Raising a lower bound one Pauli string at a time: 4 electrons in 4 orbitals of disilene with its Si2–H5 and Si2–H6 bonds stretched to 2.65 Å

Disilene (H₄Si₂, SMILES [SiH2]=[SiH2], with its heavy atoms numbered from the left), with its Si2–H5 and Si2–H6 bonds stretched from 1.47 to 2.65 Å. Bond lengths in Å: Si1–Si2 2.20. We keep 4 electrons in 4 atom-centred combinations of RHF/cc-pVDZ orbitals, and freeze the other 28. They are 1 = p(Si2→H6), 2 = s(H6), 3 = sp(Si1), 4 = sp(Si2).

We keep only the states in which each of the orbital pairs (1, 2) and (3, 4) holds one up and one down electron. Each electron is then a qubit, which is 0 in the first orbital of its pair and 1 in the second. Qubits 1 and 2 are the pairs' up electrons, and 3 and 4 their down electrons. Leaving out states can only raise the energy, so a lower bound for these qubits is not one for the whole active space. In Pauli strings, with rounded coefficients in millihartree and without its constant or any very small terms, H is defined as the average of this sum and its image under the exchange of qubits 1 ↔ 3 and 2 ↔ 4:
−188 X1 + 55 Z1 + 191 X2 + 14 Z2 + 6 X1Z2 − 2 Y1Y2 + 2 Z1X2 − 27 Z1Z2 + 6 X1X3 + 6 X1Z3 + 124 Z1Z3 + 10 X1Z4 − 4 Z1X4 − 36 Z1Z4 + 5 X2X4 − 3 X2Z4 + 86 Z2Z4

E₀ is the lowest eigenvalue of this H. Its energy is linear in the moments, the expectation values of Pauli strings. As H is real, we can take the state to be real, so that strings with an odd number of Y's have moment zero. We also average the state over the exchange, so that a string and its image have the same moment. Minimizing ⟨H⟩ over all values of the moments that meet a chosen set of necessary conditions is a semidefinite program, and gives a lower bound (the moment or sum-of-squares hierarchy, or bootstrap).

The conditions that we impose are:
- Box bounds: every moment is within ±1.
- The square O†O has ⟨O†O⟩ ≥ 0 for every real combination O of the operators in a chosen basis, so that their moment matrix ⟨A†B⟩ is positive semidefinite. The basis can hold 1 and any string on one or two qubits, times i if it has an odd number of Y's. Products follow from X² = Y² = Z² = 1, XY = iZ, YZ = iX and ZX = iY. A moment enters the program when it first appears in H or in a condition, so a larger basis can bring new unknowns. So we test a candidate on the known part of its matrix, leaving out the operators whose products with it are new moments.

This H is small enough to diagonalize, so we do that first. To make a trial state, we take the main kets of the exact lowest state, and optimize and round their amplitudes. This trial state, which we don't normalize, gives an upper bound. Its kets give the qubits in order, with Z = 1 on 0 and Z = −1 on 1.
ψ = 20|0110⟩ + 20|1001⟩ + 19|1100⟩ + 19|0011⟩ − 14|1101⟩ − 14|0111⟩ + 13|1110⟩ + 13|1011⟩ − 11|1000⟩ − 11|0010⟩ − 11|1111⟩ + 9|0100⟩ + 9|0001⟩ − 7|1010⟩ − 6|0101⟩ − 5|0000⟩
Its energy is U ≈ −428.788. By the gap we mean U minus the lower bound, and by a gain or loss a rise or fall of the lower bound. We also use E₀ to judge our progress and decide when to stop.

We start with these operators in the basis:
Basis: 1, X1, Z1, X2, Z2, X3, Z3, X4, Z4
The bound is then −593.4.

At each step we look for single operators or small groups that would rule out the current minimizer, and shortlist them, mainly by cheap estimates that use ψ. We try each candidate by solving again, and keep the one that raises the bound most per operator. Those that we show or work through are picked afterwards: the winner, and a sample that favours large gains and violations. Choices are made before rounding, and ties or very near ties are broken arbitrarily. Gains, losses and computed bounds follow from the rounded gaps, so a very small gain or loss shows as zero. Moments, matrix entries, weights and other diagnostics are each rounded from unrounded values, so they can disagree in the last digits, or show as zero when small. Numbers are computed in floating point unless they are called proved. Proved bounds are rounded outwards, and the windows between them come from the printed numbers. By the minimizer we mean the optimal moments, taken near their analytic centre if they aren't unique.

The dual solution is a certificate: it writes ⟨H⟩ as the bound plus nonnegative terms, such as weighted squares. A term's slack is its value in ψ, so the slacks add up to the gap and show where the bound, or ψ, falls short. In a tight certificate, an operator's square can therefore have a large weight only if the operator nearly annihilates ψ. A certificate's split into squares isn't unique, so squares that we quote in different places can come from different splits.

Step 1. The gap is 164.6. We try 50 candidates, and show 14.
(a) The minimizer has ⟨Z1Z2⟩ = −0.99 (−0.01 in ψ), ⟨Y1Y2⟩ = 1 (0.02 in ψ; coefficient −2 in ⟨H⟩, counting every term with this moment) and ⟨X1X2⟩ = −0.99. For O = Z1 + Z2 + iY1X2,
⟨O†O⟩ = 3 + 2⟨Z1Z2⟩ + 2⟨X1X2⟩ − 2⟨Y1Y2⟩ = 3.00 − 1.98 − 1.98 − 2.00 = −2.96, against 1.4 in ψ.
Adding iY1X2 gains 66.8.
(b) The minimizer has ⟨Z1Z4⟩ = 1.00 (0.05 in ψ) and ⟨X1⟩ = 0.99. For O = Z1 − 0.7 iY1 − 0.7 Z4,
⟨O†O⟩ = 1.98 − 1.4⟨X1⟩ − 1.4⟨Z1Z4⟩ = 1.98 − 1.39 − 1.40 = −0.81, against 0.72 in ψ.
Adding iY1 gains 87.9.
Gains from other candidates: iY3 → 87.9; iX1Y2 → 57.8; iY1Z2 → 9.8; X1X3 and Y1Y3 → 81.5; iY1Z3 → 83.4; Z1X3 → 70.6; Z1Z3 → 84.5; iY1X4 → 62.6; Z1Z4 → 7.8; iY2X3 → 53.1; iZ2Y4 → 65.8; Z3Z4 → 7.8.
We keep iY1. To see why iY1 and Z1 go together, note that iY1|1110⟩ = Z1|0110⟩. These kets have amplitudes 13 and 20 in ψ, so they cancel in iY1 − 0.65 Z1. Its square averages to 0.32 in ψ, against 1.0 for iY1 alone. The new certificate has iY1 in the square of Z1 − 0.79 iY1 + 0.59 Z3 + 0.17 + …, with weight 106, and its cross terms with iY1 supply −166 of the coefficient −188 of ⟨X1⟩ in ⟨H⟩.

In tables, O combines the new operators, and perhaps some already in the basis, so that its square has a negative average at the minimizer.

Step 2. The gap is 76.7. We try 51 candidates, and show 7.
Terms with most slack, taking at most one from each block: the square of Z4 + 0.99 Z2 − 0.16 Z1 + 0.12 iY1 + … with weight 44 has 50.
The off-diagonal moments that lower the minimizer's energy most, relative to ψ, are ⟨X2⟩ = −1.00 (−0.91 in ψ; coefficient 191 in ⟨H⟩), ⟨X1Z4⟩ = −0.65 (−0.07 in ψ; coefficient 10 in ⟨H⟩) and ⟨X1X3⟩ = 0.26 (0.98 in ψ; coefficient 6 in ⟨H⟩).
The minimizer has ⟨Z2Z4⟩ = −0.99 (−0.40 in ψ) and ⟨X2⟩ = −1.00. For O = X4 − 0.7 iZ2Y4 + 0.7,
⟨O†O⟩ = 1.98 + 1.4⟨Z2Z4⟩ + 1.4⟨X2⟩ = 1.98 − 1.39 − 1.40 = −0.81, against 0.15 in ψ.
Adding iZ2Y4 would bring in the new moments ⟨Y2Y4⟩ and ⟨Y1Z2Y4⟩. It gains 64.0.
Other candidates:
add | O | ⟨O†O⟩ | in ψ | gain
iY2 | iY2 − 0.7 iY1 + 0.7 Z2 | −0.82 | 0.68 | 69.6
iX1Y2 | Z2 + iX1Y2 + 0.7 Z1 + 0.6 Z4 | −1.4 | 0.83 | 22.8
iY1Z2, iZ1Y2 | X1 + X2 − iY1Z2 − iZ1Y2 | −3.7 | 0.80 | 6.3
iY2Z4 | X2 − 0.7 iY2Z4 + 0.7 | −0.80 | 0.15 | 64.0
Z2X4 | Z2 + 0.7 Z4 + 0.7 Z2X4 | −0.80 | 0.15 | 57.5
Z2Z4 | X2 + Z2Z4 + 1.4 | −1.6 | 0.30 | 65.0
We keep iY2. Note that iY2|1101⟩ = Z2|1001⟩. These kets have amplitudes −14 and 20 in ψ, so they cancel in iY2 + 0.7 Z2. Its square averages to 0.22 in ψ, against 1.0 for iY2 alone. The new certificate has iY2 in the square of Z2 + 0.89 iY2 + 0.44 Z4 − 0.08 Z3 + …, with weight 97, and its cross terms with iY2 supply 173 of the coefficient 191 of ⟨X2⟩ in ⟨H⟩.

Step 3. The gap is 7.06. We try 50 candidates, and show 11.
Terms with most slack: the square of Z1 − 0.76 iY1 + 0.62 Z3 + 0.6 + … with weight 25 has 3.8.
(a) The minimizer has ⟨X1X4⟩ = −0.971 (−0.77 in ψ; coefficient 0 in ⟨H⟩) and ⟨Z2Z4⟩ = −0.43. For O = X4 + 0.9 X1 − 0.4 iZ2Y4,
⟨O†O⟩ = 1.97 + 1.8⟨X1X4⟩ + 0.8⟨Z2Z4⟩ = 1.970 − 1.748 − 0.344 = −0.122, against 0.26 in ψ.
Adding iZ2Y4 would bring in the new moments ⟨Y2Y4⟩ and ⟨Y1Z2Y4⟩. It gains 1.00.
(b) The minimizer has ⟨X1X2⟩ = −0.46 (−0.77 in ψ; coefficient 0 in ⟨H⟩), ⟨X1⟩ = 0.80 and ⟨X2⟩ = −0.89. For O = X1 − X2 + X1X2 − 1,
⟨O†O⟩ = 4 − 4⟨X1X2⟩ + 4⟨X2⟩ − 4⟨X1⟩ = 4.00 + 1.84 − 3.56 − 3.20 = −0.92, against 0.060 in ψ.
Adding X1X2 would bring in 4 new moments. It gains 0.15. The new minimizer satisfies this square mainly by moving ⟨X1X2⟩ from −0.46 to −0.69.
Gains from other candidates: iY1X2 → 0.21; Z1X2 → 0.03; X1X3 → 2.00; Z1X3 → 3.98; Z1Z3 → 4.50; iY1X4 → 0.18; Z1X4 → 0.00; Z2X4 → 2.04; Z2Z4 → 2.18.
We keep Z1Z3.

Step 4. The gap is 2.557. We try 42 candidates, and show 7.
Off the diagonal, the energy is lowered most by ⟨X2X4⟩ = 0.59 (0.99 in ψ; coefficient 5 in ⟨H⟩), ⟨X1Z4⟩ = −0.081 (−0.071 in ψ; coefficient 10 in ⟨H⟩) and ⟨X1Z2⟩ = −0.092 (−0.076 in ψ; coefficient 6 in ⟨H⟩).
The minimizer has ⟨X2X4⟩ = 0.59 (0.99 in ψ; coefficient 5 in ⟨H⟩), ⟨X2⟩ = −0.89 and ⟨Z2Z4⟩ = −0.43. For O = X2Z4 + 0.5 Z4 + 0.5 iX2Y4 − 0.4 iY2,
⟨O†O⟩ = 1.66 + 2⟨X2⟩ + 0.8⟨Z2Z4⟩ + 0.5⟨X2X4⟩ = 1.660 − 1.780 − 0.344 + 0.295 = −0.169, against 0.021 in ψ.
Adding iX2Y4 and X2Z4 would bring in 7 new moments. They gain 1.806, and separately they gain 0.020 and 0.009.
Other candidates:
add | O | ⟨O†O⟩ | in ψ | gain
iY4, X2Z4 | Z4 + 0.5 iY4 + 0.5 X2Z4 + 0.4 Z2 | −0.17 | 0.021 | 1.705
X2X4 | X2 + X4 + X2X4 + 1 | −0.75 | 0.70 | 1.020
X2Z4, iY2Z4 | X2 + X2Z4 + 0.8 Z4 − 0.5 iY2 − 0.5 iY2Z4 + 0.8 | −0.10 | 0.007 | 0.850
Z2X4 | Z2 + 0.5 iY2 + 0.5 Z2X4 + 0.4 Z4 | −0.17 | 0.021 | 1.680
iZ2Y4 | Z2 + X4 + 0.9 iY2 + 0.6 Z4 − 0.5 iZ2Y4 + 1 | −0.043 | 0.0094 | 0.842
Z2Z4 | X2 + X4 + 0.7 Z2Z4 + 1.9 | −0.62 | 0.12 | 1.679
We keep Z2X4.

Step 5. The gap is 0.877. We try 51 candidates, and show 10.
Terms with most slack: the square of Z2 + 0.91 iY2 + 0.39 Z4 + 0.29 Z1 + … with weight 74 has 0.53.
Off the diagonal, the energy is lowered most by ⟨X1Z4⟩ = −0.089 (−0.071 in ψ; coefficient 10 in ⟨H⟩), ⟨X1Z2⟩ = −0.098 (−0.076 in ψ; coefficient 6 in ⟨H⟩) and ⟨Z1X4⟩ = 0.112 (0.091 in ψ; coefficient −4 in ⟨H⟩).
add | O | ⟨O†O⟩ | in ψ | gain
X1X2 | X1X2 + 0.5 Z1Z3 + 1.1 | −0.23 | 0.22 | 0.214
X1Z3, X2Z3 | X1Z3 − 0.8 iY1 + 0.8 X2Z3 + 0.5 Z1 | −0.40 | 0.18 | 0.267
X1Z3, Z3X4 | X1Z3 − 0.8 iY1 + 0.8 Z3X4 + 0.5 Z1 | −0.42 | 0.18 | 0.268
iY1Z3 | X1 + 0.8 X4 − 0.8 iY1Z3 + 0.5 Z1Z3 | −0.42 | 0.18 | 0.343
iZ1Y3 | X3 + 0.8 X2 − 0.8 iZ1Y3 + 0.5 Z1Z3 | −0.42 | 0.18 | 0.351
X2Z3 | Z3 + 0.9 Z1 − 0.7 iY1 + 0.7 X2Z3 | −0.29 | 0.12 | 0.267
iX2Y4 | X4 + 0.7 X1 + 0.7 iX2Y4 − 0.6 Z4 + 0.3 | −0.035 | 0.25 | 0.027
X2Z4 | X2Z4 + 0.9 Z1 − 0.8 iY1 + 0.8 Z4 − 0.4 iY2 + 0.4 Z3 | −0.048 | 0.044 | 0.063
iZ2Y4 | X4 + 0.6 X1 − 0.4 iZ2Y4 + 0.3 | −0.12 | 0.12 | 0.302
Z3X4 | Z3 + 0.9 Z1 − 0.7 iY1 + 0.7 Z3X4 | −0.29 | 0.12 | 0.268
We keep iZ1Y3. Note that iZ1Y3|1011⟩ = Z1Z3|1001⟩. These kets have amplitudes 13 and 20 in ψ, so they cancel in iZ1Y3 − 0.65 Z1Z3. Its square averages to 0.32 in ψ, against 1.0 for iZ1Y3 alone. The new certificate has iZ1Y3 in the square of Z1 − 0.87 iY1 + 0.57 Z3 + 0.32 iZ1Y3 − 0.17 Z1Z3 + …, with weight 71.

Step 6. The gap is 0.526. We try 50 candidates, and show 8.
Terms with most slack: the square of Z2 + 0.88 iY2 + 0.75 Z1 − 0.7 iY1 + … with weight 52 has 0.28.
add | O | ⟨O†O⟩ | in ψ | gain
iY3 | iY3 − Z2X4 − 0.9 Z2 − 0.9 Z3 − 0.5 iY1 − 0.4 Z4 | −0.14 | 0.054 | 0.111
iY4 | iY4 + 0.91 Z4 − 0.41 Z2X4 − 0.1 Z1 − 0.1 Z3 − 0.1 X4 | −0.00070 | 0.0070 | 0.111
iY4, Z1X2, Z1X4 | Z4 + 0.9 Z1X2 + 0.8 iY4 − 0.8 Z1X4 + 0.4 Z2 | −0.18 | 0.043 | 0.148
iX1Y3 | Z2X4 + 0.9 Z2 + 0.9 Z3 − 0.8 iX1Y3 + 0.4 Z4 | −0.11 | 0.081 | 0.050
X2Z4 | X2Z4 + 0.9 Z1 − 0.8 iY1 + 0.8 Z4 − 0.4 iY2 + 0.4 Z3 | −0.10 | 0.044 | 0.134
iZ2Y4 | Z2 + X4 + 0.9 Z2X4 − 0.53 iZ2Y4 + 0.5 Z4 + 0.9 | −0.0094 | 0.0041 | 0.054
iY3X4 | Z2 + Z2X4 + 0.5 Z3 + 0.4 Z4 + 0.4 iY3X4 + 0.2 Z1 | −0.026 | 0.062 | 0.037
Z3X4 | Z2 + 0.9 Z2X4 + 0.7 Z3 + 0.7 Z3X4 + 0.4 Z4 | −0.18 | 0.11 | 0.059
We keep X2Z4.

Step 7. The gap is 0.392. We try 50 candidates, and show 4.
add | O | ⟨O†O⟩ | in ψ | gain
iY3 | Z3 + 0.85 Z1 − 0.62 iY3 − 0.4 iY1 + 0.2 X1 + 0.06 Z2X4 | −0.0010 | 0.0043 | 0.049
iY4 | Z2 + Z4 + 0.7 iY2 + 0.65 iY4 − 0.2 X2 + 0.05 Z1Z3 | −0.0033 | 0.0058 | 0.030
X1X3 | X1 − X1X3 + 0.8 X3 − 0.5 iZ1Y3 − 0.5 Z1Z3 − 0.8 | −0.0080 | 0.0051 | 0.050
iX2Y4 | X2Z4 + 0.9 iX2Y4 − 0.5 X1 − 0.4 iY2 + 0.4 X3 + 0.14 Z1 | −0.0043 | 0.0060 | 0.035
We keep X1X3. The new certificate has X1X3 in the square of Z1 − 0.93 iY1 + 0.61 Z3 + 0.29 X1X3 + 0.22 + …, with weight 33, and its cross terms with X1X3 supply 4.1 of the coefficient 6 of ⟨X1X3⟩ in ⟨H⟩.

With 7 operators added, the bound is −429.130 and the gap is 0.342. We stop here, because little is left to gain in this way.

Putting every allowed operator into the basis would leave a gap of 0.197.

The sum-of-squares certificate for the conditions that we chose, rounded to rational numbers and verified in exact arithmetic, proves E₀ ≥ −429.131. These are some of its main squares:
weight | operator | slack
94 | Z2 + 0.98 iY2 − 0.29 X2Z4 + 0.14 Z4 + … | 0.147
88 | Z1 − 0.86 iY1 + 0.58 Z3 + 0.35 iZ1Y3 + … | 0.152
3.1 | X3 − 0.74 X1X3 − 0.72 iZ1Y3 + 0.47 Z1Z3 + … | 0.024
2.6 | iY2 − 0.99 X2Z4 − 0.88 Z4 − 0.64 Z2X4 + … | 0.019
Note that Z2|1101⟩ = iY2|1001⟩. These kets have amplitudes −14 and 20 in ψ, so they cancel in Z2 + 0.7 iY2. Its square averages to 0.22 in ψ, against 1.0 for Z2 alone.

With the trial state, we have proved −429.131 ≤ E₀ ≤ −428.787, a window of 0.344. Our earlier diagonalization gave E₀ ≈ −428.984, so the lower bound is off by 0.147 and the upper by 0.197.